Levels of a power-law potential in two dimensions, bounded by its classical partition function

In the continuum in two dimensions, H = −∇² + V(r) (ħ = 1, mass ½), with V(r) = r³. Bound the lowest level E for |m| = 0, 1, 2, 5, 6, 7 and 9, from integrals of the Boltzmann factor e^(−tV). Errors, in brackets, are relative to the kinetic energy.

Bounds are rounded outwards (lower ones down, upper ones up). Errors come from the printed numbers, unless stated otherwise.

Dividing out r^|m| makes each of these levels a ground state in D = 2 + 2|m| dimensions. There the classical partition function is Z = cJ/t^(D/2), with J = ∫r^(D−1) e^(−tV) dr and c = 2^(1−D)/Γ(D/2). Golden–Thompson gives e^(−tE) ≤ Z for every t (Symanzik's bound). One can instead bound the kinetic energy by the density's entropy (log-Sobolev), and then use Gibbs' variational principle. That raises the bound to E ≥ (D ln(e/2) − ln Z)/t, which is exact for an oscillator. For comparison, Hardy's inequality gives E ≥ min[V + 0.25(D − 2)²/r²]. From above, ψ = e^(−tV/2) has the energy ⟨V⟩ + 0.25t²⟨V′²⟩, where V′ = 3r². Integrals are enclosed in interval arithmetic, and errors are measured from the middle of a validated node count's interval.

For m = 0, D = 2, c = 1/2, J = Γ(2/3)/(3t^(2/3)) and 2.1874 < E < 2.1875, with a kinetic energy near 1.31.
- Symanzik, at t = 1.1: J ≈ 0.4236 and ln Z ≈ −1.647, so E ≥ 1.49 (53%).
- Log-Sobolev, at t = 0.77: J ≈ 0.53729, so tE is at least about 0.6137 + 1.0530, and E ≥ 2.164 (1.8%). Numerically, Gibbs' step causes 73% of the unrounded error.
- The trial state, at t = 0.74: ⟨V⟩ ≈ 0.9009 and ⟨V′²⟩ ≈ 9.92987, so E ≤ 2.261 (5.6%).

The log-Sobolev bound in the other sectors:
|m| | c | t | J | ln Z | lower
1 | 1/8 | 0.7 | 0.47891 | −2.1023 | 4.756 (1.2%)
2 | 1/64 | 0.66 | 0.76523 | −3.1799 | 7.607 (0.87%)
5 | 1/245760 | 0.58 | 17.673 | −6.2717 | 17.161 (0.50%)
6 | 1/5898240 | 0.57 | 67.575 | −7.4421 | 20.593 (0.43%)
7 | 1/165150720 | 0.55 | 324.39 | −8.3577 | 24.122 (0.38%)
9 | 1/190253629440 | 0.53 | 8933.6 | −10.5253 | 31.438 (0.31%)

The other two lower bounds, the trial state's upper bound, and the true level with its uncertified kinetic energy:
|m| | Hardy | Symanzik | trial state | E between | ⟨T⟩
1 | 1.96 (99%) | 3.29 (52%) | 4.90 (3.8%) | 4.7899 and 4.7900 | 2.87
2 | 4.50 (69%) | 5.26 (52%) | 7.77 (2.7%) | 7.6471 and 7.6472 | 4.59
5 | 13.5 (36%) | 11.8 (53%) | 17.37 (1.5%) | 17.2122 and 17.2123 | 10.3
6 | 16.8 (31%) | 14.2 (52%) | 20.81 (1.3%) | 20.6459 and 20.6460 | 12.4
7 | 20.2 (27%) | 16.6 (52%) | 24.34 (1.1%) | 24.1773 and 24.1774 | 14.5
9 | 27.3 (22%) | 21.7 (52%) | 31.67 (0.92%) | 31.4963 and 31.4964 | 18.9

Hardy beats Symanzik for |m| = 5, 6, 7 and 9, but never beats log-Sobolev here.